Gap of a valence-bond solid of spin 5/2

An infinite chain repeats the sites A, B, of spins 5/2, 5/2. H = Σhᵢ has P(5) on AB and 3P(2) + 3P(3) + 3P(4) + 2P(5) on BA, where P(J) projects two neighbours on total spin J. Bound the bulk gap Δ.

All bounds are rounded outwards (lower ones down, upper ones up). The percentage width comes from the printed bounds, as does the factor after “at least”, which is rounded down.

The ground state Ω has n = 1, 4 spin-½ singlets on AB, BA, which caps J at 4, 1, and is unique by the AKLT argument. With x = Sᵢ·Sᵢ₊₁:
AB: J = 0, 1, 2, 3, 4, 5 has x = −35/4, −31/4, −23/4, −11/4, 5/4, 25/4
BA: J = 0, 1, 2, 3, 4, 5 has x = −35/4, −31/4, −23/4, −11/4, 5/4, 25/4, so h = −(4x + 35)(4x + 31)(1856x³ − 10736x² − 2468x − 32149)/23224320

Upper bounds. The single mode ΣuᵢSᵢᶻΩ is orthogonal to Ω. Sᵢᶻ raises a bond's total spin J by at most 1, so the bond costs K|uᵢ − uᵢ₊₁|², with K the product of the top J's probability, the mean squared matrix element and the first penalty. Correlations are ⟨SᵢᶻSⱼᶻ⟩ = (Sᵢ+1)(Sⱼ+1)/3 times −n/(n+2) for each bond between.
bond | J: probability | squared element | K | −n/(n+2)
AB | 0: 1/15, 1: 14/75, 2: 4/15, 3: 7/25, 4: 1/5 | 4 → 5: 55/108 | 11/108 | −1/3
BA | 0: 5/12, 1: 7/12 | 1 → 2: 16/9 | 28/9 | −2/3
For uᵢ = (−1)ⁱ a cell has energy 347/27 and squared norm 21, so Δ ≤ 347/567. Optimizing a plane wave that alters Ω's matrix-product tensors on 1, 2, 3 sites (13, 112, 368 parameters, 1 s) gives Δ ≤ 0.222, 0.189, 0.186 at a phase per cell of 0. On 2 sites, waves with Sᶻ = 0, 1, 2 give 0.189, 0.189, 0.484.

On three sites the penalized spins of the two bonds overlap by 6j symbols. The lowest sectors of h₁ + h₂ with several states in which both bonds can be penalized:
sites | total spin | bond spins | overlaps | least nonzero level
ABA | 5/2 | 5 × 2,3,4,5 | [[5√55/84,5√77/252,√11/84,1/252]] | (E − 3)²(63504E³ − 381024E² + 655345E − 294624) = 0, E = 0.7037
ABA | 7/2 | 5 × 2,3,4,5 | [[5√33/42,√77/21,1/7,1/42]] | (E − 3)²(1764E³ − 10584E² + 15895E − 3564) = 0, E = 0.2709
ABA | 9/2 | 5 × 2,3,4,5 | [[√3003/84,√65/12,√91/28,1/12]] | (E − 3)²(144E² − 864E + 1153) = 0, E = (36 − √143)/12
ABA | 11/2 | 5 × 3,4,5 | [[√182/18,√14/6,2/9]] | (E − 3)(81E² − 486E + 652) = 0, E = (27 − √77)/9
ABA | 13/2 | 5 × 4,5 | [[√3/2,1/2]] | 4E² − 24E + 33 = 0, E = (6 − √3)/2
BAB has the same least levels as ABA.
Over all sectors, listed or not, the nonzero levels are at least 0.2708 on ABA and BAB. As H² ≥ Σ(hᵢ + hᵢ₊₁)² − Σhᵢ², and h² is at most its largest weight times h, H² ≥ γH holds with γ, set by BA, equal to 0.2708 + 0.2708 − 3, which is not positive.

Lower bounds. Let εₘ be the least nonzero level of m consecutive terms with open ends. Terms more than 1 apart commute, so their products are ≥ 0, and ‖h‖ ≤ 3. Squaring the block and adding its translates, as Knabe did, then gives Δ ≥ (mεₘ − 3)/(m − 1), which no length below makes positive. More flexibly, a semidefinite program makes Σᵢⱼhᵢhⱼ/(m − |i − j|) − γΣhᵢ/m + Y⊗1 − 1⊗Y ≥ 0 on the block, where Y acts on the excited states of m − 1 terms, within each total spin. Over all translates Y cancels and only distant products are missing, so H² ≥ γH and Δ ≥ γ.
m | largest matrix | εₘ ≥ | its total spin and sites | unknowns in Y | γ | seconds
2 | 6 | 0.2708 | 7/2, ABA | 5 | fails (≈ −0.99) | 0.06
3 | 24 | 0.2339 | 1, BABA | 118 | 0.0257 | 0.4
4 | 120 | 0.2264 | 7/2, ABABA | 2701 | 0.168 | 10

What mattered at m = 3. Each version of that inequality is limited by a worst block state (uncertified), whose products at distance 0, 1, … add up to about the best γ, in units of its energy.
version | % of its energy in the leading parts of h | products by distance | γ
Y = 0 | AB(5): 70, BA(2): 20, BA(3): 9, BA(4): 1, the rest: <1 | 1.600, −1.983, 0.081 | none
no products beyond distance 1 | AB(5): 69, BA(2): 21, BA(3): 9, BA(4): 1, the rest: <1 | 1.617, −2.267 | none
full | AB(5): 77, BA(2): 19, BA(3): 4, the rest: <1 | 1.4505, −1.5615, 0.1367 | 0.0257

So 0.168 ≤ Δ ≤ 0.186, a width of 9.7% of the upper bound. The bound from the best explicit u above is too high by a factor of at least 3.2.